A sum of squares for seven Pauli strings on three qubits

Each site has a spin ½ with Pauli matrices X, Y, Z, and a string is a product of these. Enclose the lowest eigenvalue E₀ of
  (a) H = −Z₃ − Y₁Z₂ − X₁X₃ + 2Z₁Z₃ + 2X₂Y₃ + Y₁Z₂X₃ + 2X₁Z₂Z₃
  (b) H = −Z₃ − Y₁Z₂ + X₁X₃ + Z₁Z₃ − X₂Y₃ + Y₁Z₂X₃ − X₁Z₂Z₃
  (c) H = Z₃ + 2Y₁Z₂ + 2X₁X₃ − 2Z₁Z₃ − 2X₂Y₃ + 2Y₁Z₂X₃ + X₁Z₂Z₃

Bounds are rounded outwards (lower ones down, upper ones up). Unless stated otherwise, percentages come from the rounded numbers as printed.

(a) Giving each term its own lowest eigenvalue, E₀ ≥ −10. The aim is to write the energy as a constant plus squares A†A, whose means cannot be negative. In A†A, two strings with real coefficients leave a cross term only if they commute, and a relative factor i reverses that. Take
  A₁ = 2 + 4Z₁Z₃ − Z₁ − 2iZ₁X₂X₃ + Y₁Y₂Z₃ + X₁Z₂Y₃
    A₁†A₁ = 27 + 16Z₁Z₃ − 4Z₁ + 8X₁Z₂Y₃ − 8Z₃ + 16X₂Y₃ + 8Y₁Z₂X₃
  A₂ = 6 − 2Y₁Z₂ − 2X₁X₃ + 4X₁Z₂Z₃ + Z₁ − 2X₁Z₂Y₃
    A₂² = 65 − 24Y₁Z₂ − 24X₁X₃ + 48X₁Z₂Z₃ + 12Z₁ − 24X₁Z₂Y₃
Let W = 3A₁†A₁ + A₂², and compare it with the energy term by term:
operator | coefficient in W | in 24H
Z₃ | 3·(−8) = −24 | −24
Y₁Z₂ | −24 | −24
X₁X₃ | −24 | −24
Z₁Z₃ | 3·16 = 48 | 48
X₂Y₃ | 3·16 = 48 | 48
Y₁Z₂X₃ | 3·8 = 24 | 24
X₁Z₂Z₃ | 48 | 48
Z₁ | 3·(−4) + 12 = 0 | 0
X₁Z₂Y₃ | 3·8 − 24 = 0 | 0
1 | 3·27 + 65 = 146 | 0
So 24H = W − 146. As ⟨W⟩ ≥ 0, E₀ ≥ −73/12 ≥ −6.0834.

For an upper bound, take the state (unnormalized, with Z = 1 on ↑):
  (3 + 2i)|↑↑↑⟩ − 5i|↑↑↓⟩ + (4 + 2i)|↑↓↑⟩ + (2 − 4i)|↑↓↓⟩ + (−6 − 3i)|↓↑↑⟩ + (1 − 3i)|↓↑↓⟩ + 7|↓↓↑⟩ + (−1 + 3i)|↓↓↓⟩ on sites 1, 2 and 3, with ⟨Z₃⟩ = 31/96, ⟨X₁X₃⟩ = 7/24, ⟨Y₁Z₂⟩ = 5/24, ⟨Z₁Z₃⟩ = −43/96, ⟨X₂Y₃⟩ = −13/16, ⟨X₁Z₂Z₃⟩ = −27/32, ⟨Y₁Z₂X₃⟩ = −83/96
This gives ⟨H⟩ = −31/96 − 5/24 − 7/24 + 2·(−43/96) + 2·(−13/16) − 83/96 + 2·(−27/32) = −283/48 ≤ −5.8958.

Hence −6.0834 ≤ E₀ ≤ −5.8958, a gap of 3.2% of the trial energy's depth below the spectrum's mean (at 0). Numerically (uncertified) E₀ ≈ −5.9262, so the lower bound has 84% of the slack. Of the unrounded lower bound's slack in the ground state, in shares rounded to add up, the squares in turn hold 57%, 43%.

(b) Term by term, E₀ ≥ −7. Take
  A₁ = 2 − 4Y₁Z₂ − 2iZ₁Z₃ − iX₂Z₃ − 2iX₁Z₂Z₃
    A₁†A₁ = 29 − 16Y₁Z₂ + 16Z₁Z₃ − 16X₁Z₂Z₃ − 8Y₁Y₂Z₃ + 4Z₁X₂
  A₂ = 1 + 2Y₁Z₂X₃ − iZ₁Z₂ + iY₁Z₂Y₃ + Y₁Y₂Z₃
    A₂†A₂ = 8 + 4Y₁Z₂X₃ + 2Y₁Y₂Z₃ + 4X₁X₃ − 4Z₃ − 4X₂Y₃
Let W = A₁†A₁ + 4A₂†A₂:
operator | in W | in 16H
Z₃ | 4·(−4) = −16 | −16
Y₁Z₂ | −16 | −16
X₁X₃ | 4·4 = 16 | 16
Z₁Z₃ | 16 | 16
X₂Y₃ | 4·(−4) = −16 | −16
Y₁Z₂X₃ | 4·4 = 16 | 16
X₁Z₂Z₃ | −16 | −16
Y₁Y₂Z₃ | −8 + 4·2 = 0 | 0
Z₁X₂ | 4 | 0
1 | 29 + 4·8 = 61 | 0
So 16H = W − 61 − 4Z₁X₂. As ⟨W⟩ ≥ 0 and no string's mean exceeds 1 in size, E₀ ≥ (−61 − 4)/16 = −65/16 = −4.0625.

For an upper bound, take the state:
  (3 − 3i)|↑↑↑⟩ + 4i|↑↑↓⟩ + (3 − 3i)|↑↓↑⟩ + (2 + 3i)|↑↓↓⟩ + (6 − 3i)|↓↑↑⟩ + (−2 − 2i)|↓↑↓⟩ − 7|↓↓↑⟩ + (1 + 2i)|↓↓↓⟩ on sites 1, 2 and 3, with ⟨Z₃⟩ = 22/43, ⟨X₁X₃⟩ = −29/86, ⟨Y₁Z₂⟩ = 37/86, ⟨Z₁Z₃⟩ = −37/86, ⟨X₂Y₃⟩ = 28/43, ⟨X₁Z₂Z₃⟩ = 32/43, ⟨Y₁Z₂X₃⟩ = −33/43
This gives ⟨H⟩ = −22/43 − 37/86 − 29/86 − 37/86 − 28/43 − 33/43 − 32/43 = −333/86 ≤ −3.8720.

Hence −4.0625 ≤ E₀ ≤ −3.8720, a gap of 4.9% of the trial energy's depth below the spectrum's mean (at 0). Numerically E₀ ≈ −3.8983, so the lower bound has 86% of the slack. The squares hold 25%, 62%, and the leftover terms 13%.

(c) Term by term, E₀ ≥ −12. Take
  A₁ = 4Y₁Z₂X₃ + 2X₃ − iZ₁Z₂ − Z₁Y₃ + 2Y₁Y₂Z₃ − 2X₁Z₂Y₃
    A₁†A₁ = 30 + 16Y₁Z₂ + 8X₁X₃ + 8X₁Z₂Z₃ − 16X₂Y₃ − 16Z₁Z₃ + 4Y₁Y₃ − 4X₁Y₂X₃
  A₂ = 5 + 2Z₃ + 2X₁X₃ + 4Y₁Z₂X₃ − Y₁Y₃
    A₂² = 50 + 20Z₃ + 20X₁X₃ + 40Y₁Z₂X₃ − 10Y₁Y₃ + 4Z₁Z₃
Let W = 5A₁†A₁ + 2A₂²:
operator | in W | in 40H
Z₃ | 2·20 = 40 | 40
Y₁Z₂ | 5·16 = 80 | 80
X₁X₃ | 5·8 + 2·20 = 80 | 80
Z₁Z₃ | 5·(−16) + 2·4 = −72 | −80
X₂Y₃ | 5·(−16) = −80 | −80
Y₁Z₂X₃ | 2·40 = 80 | 80
X₁Z₂Z₃ | 5·8 = 40 | 40
Y₁Y₃ | 5·4 + 2·(−10) = 0 | 0
X₁Y₂X₃ | 5·(−4) = −20 | 0
1 | 5·30 + 2·50 = 250 | 0
So 40H = W − 250 − 8Z₁Z₃ + 20X₁Y₂X₃. Thus E₀ ≥ (−250 − 8 − 20)/40 = −6.95.

For an upper bound, take the state:
  (3 − 4i)|↑↑↑⟩ + (−2 − 3i)|↑↑↓⟩ + 5i|↑↓↑⟩ + (2 + 3i)|↑↓↓⟩ + (−2 + 2i)|↓↑↑⟩ − 7|↓↑↓⟩ + (−2 + 2i)|↓↓↑⟩ + (−6 − 3i)|↓↓↓⟩ on sites 1, 2 and 3, with ⟨Z₃⟩ = −9/31, ⟨X₁X₃⟩ = −12/31, ⟨Y₁Z₂⟩ = −15/31, ⟨Z₁Z₃⟩ = 17/31, ⟨X₂Y₃⟩ = 59/93, ⟨X₁Z₂Z₃⟩ = −59/93, ⟨Y₁Z₂X₃⟩ = −26/31
This gives ⟨H⟩ = −9/31 + 2·(−15/31) + 2·(−12/31) − 2·(17/31) − 2·(59/93) + 2·(−26/31) − 59/93 = −208/31 ≤ −6.7096.

Hence −6.95 ≤ E₀ ≤ −6.7096, a gap of 3.6% of the trial energy's depth below the spectrum's mean (at 0). Numerically E₀ ≈ −6.7246, so the lower bound has 94% of the slack. The squares hold 31%, 21%, and the leftover terms 48%.